Density-matrix bounds for HNOH⁺ as the N–O bond stretches, (6e, 5o)

The model geometry is planar Cs, with these bond lengths in Å: N–O 1.21; N–H1 1.05; O–H2 1.00. Angles: H1–N–O 106°, H2–O–N 111°. Dihedral: H1–N–O–H2 180°. From there N–O is set to r = 1, 1.21, 1.5, 1.8, 2.1, 2.4 and 3 Å, the pieces moving rigidly. At each point H is the Coulomb Hamiltonian of 6 electrons in the 5 natural orbitals of a ¹A′ CASSCF/def2-SVP solution, with 5 inner orbitals (5 a′) kept full. This finite model is defined by its integrals in double precision, and its lower bounds say nothing about the continuum.

Orbitals at 1.21 Å (Cs labels; main atomic weights):
1 (a′): on N; N 2s 71%, N 2p 18%
2 (a′): σ(N–O); O 2p 52%, N 2p 43%
3 (a″): π(N–O); O 2p 69%, N 2p 30%
4 (a″): π*(N–O); N 2p 67%, O 2p 30%
5 (a′): σ*(N–O); N 2p 42%, O 2p 28%

E(r) is H's lowest singlet eigenvalue, in millihartree (mEh) from −129.937 hartree. The correlation energy will mean its depth below the restricted Hartree–Fock solution of H that is reached from Φ, the closed-shell determinant of these orbitals with most weight in that state. How do the lower bounds hold up along this path, and do MP2 or coupled cluster fall below them?

Energy bounds are rounded outwards (lower ones down, upper ones up), and MP2, CCSD and CCSD(T) energies towards E. The bounds' gaps, and the percentages that follow, come from the printed numbers.

⟨H⟩ is linear in the one- and two-electron density matrices (the moments), so its minimum under conditions that every state obeys is a lower bound, here certified in interval arithmetic. The minimizing moments are called the optimum. With annihilators a, occupations n = a†a and their total N, ⟨B†B⟩ ≥ 0 for any linear combination B of monomials aa (D), a†a† (Q) or a†a (G). For aaa (T1) or a†aa (T2), the three-electron terms cancel in ⟨B†B + BB†⟩ ≥ 0. The moments are spin-invariant, and obey the sum rules ⟨X(N − 6)⟩ = ⟨XS_z⟩ = 0 for X = 1 or a†a.

Full CI gives the trial state Ψ (¹A′), which is numerically exact, so the gaps below are the lower bounds' own slack.
r | natural occupations | weight of Φ | correlation energy | E ≤
1 Å | 2.00 1.99 1.96 0.04 0.01 | 0.97 | 63.9 | 35.765
1.21 Å | 1.99 1.97 1.93 0.08 0.03 | 0.95 | 92.1 | −93.496
1.5 Å | 1.99 1.93 1.85 0.16 0.07 | 0.89 | 138 | −44.051
1.8 Å | 1.99 1.86 1.65 0.36 0.14 | 0.76 | 170 | 26.50
2.1 Å | 1.99 1.79 1.34 0.66 0.21 | 0.59 | 266 | 69.54
2.4 Å | 2.00 1.59 1.16 0.84 0.41 | 0.44 | 255 | 95.4
3 Å | 2.00 1.19 1.04 0.96 0.81 | 0.25 | 244 | 115.0

Lower bounds, with each gap as a share of the correlation energy:
r | DQ | DQG | DQG+T1 | DQG+T1+T2
1 Å | −85.0 (189%) | 34.307 (2.3%) | 35.124 (1.0%) | 35.745 (0.031%)
1.21 Å | −305 (230%) | −96.87 (3.7%) | −95.317 (2.0%) | −93.668 (0.19%)
1.5 Å | −438 (285%) | −53.62 (6.9%) | −50.59 (4.7%) | −45.584 (1.1%)
1.8 Å | −559 (344%) | 6.1 (12%) | 10.76 (9.3%) | 20.77 (3.4%)
2.1 Å | −644 (268%) | 43.9 (9.6%) | 48.4 (7.9%) | 58.48 (4.2%)
2.4 Å | −739 (327%) | 63.5 (13%) | 66.8 (11%) | 72.8 (8.9%)
3 Å | −859 (399%) | 78.0 (15%) | 78.7 (15%) | 80.1 (14%)
mean seconds | 0.02 | 0.04 | 0.06 | 0.2

Next is the DQG optimum, uncertified. An eigenvalue is the least value of a condition's mean square over B with coefficients of norm 1 (– if above −10⁻⁵).
r | DQG gap | largest difference from Ψ's occupations | T1 eigenvalue | T2 eigenvalue | gap closed by T1
1 Å | 1.458 | 0.0024 | −0.0012 | −0.0018 | 56%
1.21 Å | 3.374 | 0.0070 | −0.0031 | −0.0048 | 46%
1.5 Å | 9.569 | 0.022 | −0.0083 | −0.015 | 32%
1.8 Å | 20.4 | 0.043 | −0.022 | −0.037 | 23%
2.1 Å | 25.64 | 0.073 | −0.036 | −0.062 | 18%
2.4 Å | 31.9 | 0.093 | −0.037 | −0.067 | 10%
3 Å | 37.0 | 0.065 | −0.042 | −0.076 | 1.9%

At 1.21 Å, Ψ has the leading weights |22200⟩ 0.949, |22020⟩ 0.027, |21111⟩ 0.015 (digits are occupations of that point's natural orbitals, in order). The DQG optimum violates T2, for example on orbitals 2 [σ(N–O)], 3 [π(N–O)], 4 [π*(N–O)] and 5 [σ*(N–O)]. Take B₁ = a†₄↓a₅↑a₃↑ and B₂ = a†₃↓a₃↑a₂↑ (braces are anticommutators).
rounded mean of | Ψ | DQG
{B₁†, B₁} = n₃↑(1−n₄↓)n₅↑ + (1−n₃↑)n₄↓(1−n₅↑) = n₄↓ − n₃↑n₄↓ + n₃↑n₅↑ − n₄↓n₅↑ | 0.0323 | 0.0362
{B₂†, B₂} = n₂↑n₃↑(1−n₃↓) + (1−n₂↑)(1−n₃↑)n₃↓ | 0.0052 | 0.0038
{B₁†, B₂} = −[n₃↑ + (1−n₃↑)]a†₃↓a†₅↑a₄↓a₂↑ = −a†₃↓a†₅↑a₄↓a₂↑ | −0.0117 | −0.0130
In the last column the cross term's size exceeds the Cauchy–Schwarz limit √(0.0362×0.0038) = 0.0117. For B = B₁ + 3B₂, ⟨B†B + BB†⟩ = 0.0362 + 9×0.0038 − 6×0.0130 = −0.0076, against 0.0089 in Ψ. Alone, this 2×2 block gives E ≥ −96.76, closing 3.3% of the gap.

That optimum also violates T1, for example on orbitals 1 [on N], 2 [σ(N–O)] and 5 [σ*(N–O)]. Take B₁ = a₅↑a₂↓a₂↑ and B₂ = a₅↑a₂↑a₁↓.
rounded mean of | Ψ | DQG
{B₁†, B₁} = n₂↑n₂↓n₅↑ + (1−n₂↑)(1−n₂↓)(1−n₅↑) = 1 − n₂↑ − n₂↓ − n₅↑ + n₂↑n₂↓ + n₂↑n₅↑ + n₂↓n₅↑ | 0.0009 | 0.0001
{B₂†, B₂} = n₁↓n₂↑n₅↑ + (1−n₁↓)(1−n₂↑)(1−n₅↑) | 0.0007 | 0.0000
{B₁†, B₂} = −[n₂↑n₅↑ − (1−n₂↑)(1−n₅↑)]a†₂↓a₁↓ = (1 − n₂↑ − n₅↑)a†₂↓a₁↓ | −0.0004 | −0.0005
In the last column B₂ has a mean square of about zero, which by Cauchy–Schwarz leaves no room for such a cross term. For B = B₁ + B₂, ⟨B†B + BB†⟩ = 0.0001 + 0.0000 − 2×0.0005 = −0.0009, against 0.0008 in Ψ. Alone, this 2×2 block gives E ≥ −96.80, closing 2.1% of the gap.

At 3 Å, where the DQG gap is largest in mEh, Ψ has the leading weights |22200⟩ 0.251, |21111⟩ 0.233, |22020⟩ 0.228. The DQG optimum violates T1, for example on orbitals 2 [σ(N–O)], 3 [π(N–O)], 4 [π*(N–O)] and 5 [σ*(N–O)]. Take B₁ = a₄↓a₄↑a₂↑ and B₂ = a₅↓a₄↑a₃↑.
rounded mean of | Ψ | DQG
{B₁†, B₁} = n₂↑n₄↑n₄↓ + (1−n₂↑)(1−n₄↑)(1−n₄↓) = 1 − n₂↑ − n₄↑ − n₄↓ + n₂↑n₄↑ + n₂↑n₄↓ + n₄↑n₄↓ | 0.378 | 0.397
{B₂†, B₂} = n₃↑n₄↑n₅↓ + (1−n₃↑)(1−n₄↑)(1−n₅↓) | 0.155 | 0.030
{B₁†, B₂} = [n₄↑ + (1−n₄↑)]a†₂↑a†₄↓a₅↓a₃↑ = a†₂↑a†₄↓a₅↓a₃↑ | 0.241 | 0.146
In the last column the cross term's size exceeds the Cauchy–Schwarz limit √(0.397×0.030) = 0.109. For B = B₁ − 2B₂, ⟨B†B + BB†⟩ = 0.397 + 4×0.030 − 4×0.146 = −0.067, against 0.034 in Ψ. Alone, this 2×2 block gains next to nothing.

That optimum also violates T2, for example on orbitals 2 [σ(N–O)], 3 [π(N–O)], 4 [π*(N–O)] and 5 [σ*(N–O)]. Take B₁ = a†₄↓a₅↑a₃↑ and B₂ = a†₅↓a₅↑a₂↑.
rounded mean of | Ψ | DQG
{B₁†, B₁} = n₃↑(1−n₄↓)n₅↑ + (1−n₃↑)n₄↓(1−n₅↑) = n₄↓ − n₃↑n₄↓ + n₃↑n₅↑ − n₄↓n₅↑ | 0.378 | 0.395
{B₂†, B₂} = n₂↑n₅↑(1−n₅↓) + (1−n₂↑)(1−n₅↑)n₅↓ | 0.155 | 0.029
{B₁†, B₂} = −[n₅↑ + (1−n₅↑)]a†₃↑a†₅↓a₄↓a₂↑ = −a†₃↑a†₅↓a₄↓a₂↑ | −0.241 | −0.146
In the last column the cross term's size exceeds the Cauchy–Schwarz limit √(0.395×0.029) = 0.107. For B = B₁ + 2B₂, ⟨B†B + BB†⟩ = 0.395 + 4×0.029 − 4×0.146 = −0.073, against 0.034 in Ψ. Alone, this 2×2 block gains next to nothing.

MP2, CCSD (iterated from the CISD amplitudes) and CCSD(T) are floating-point values for the same H, on the restricted Hartree–Fock solution that Φ relaxes to. A value below a lower bound is marked with the first rung that shows it. A – means that the method was not run, the reference being too poor, or did not converge. Unmarked values lie above E.
r | HOMO–LUMO gap (hartree) | MP2 | CCSD | CCSD(T)
1 Å | 1.03 | 47.4 | 36.20 | 35.913
1.21 Å | 0.83 | −77.4 | −91.60 | −92.95
1.5 Å | 0.59 | −8.9 | −34.8 | −43.55
1.8 Å | 0.55 | 141.2 | 43.9 | 3.4 < DQG
2.1 Å | 0.31 | 241.5 | 76.1 | −13.4 < DQG
2.4 Å | 0.26 | 310.5 | – | –
3 Å | 0.19 | 345.1 | – | –
CCSD(T) is below this H's exact energy at 1.8 Å and 2.1 Å, at 2.1 Å by at least 58.48 − (−13.4) = 71.88 mEh (27% of the correlation energy).

One point's lower bound and another's upper bound enclose E(3 Å) − E(1.21 Å), which the trial energies put at 208.496.
conditions | at least | at most | width over that
DQG | 78.0 − (−93.496) = 171.496 | 115.0 − (−96.87) = 211.87 | 19%
DQG+T1 | 78.7 − (−93.496) = 172.196 | 115.0 − (−95.317) = 210.317 | 18%
DQG+T1+T2 | 80.1 − (−93.496) = 173.596 | 115.0 − (−93.668) = 208.668 | 17%
DQG proves that 1.21 Å is the lowest of these points in this orbital space, whereas DQ cannot rule out 1.5 Å, 1.8 Å, 2.1 Å, 2.4 Å or 3 Å.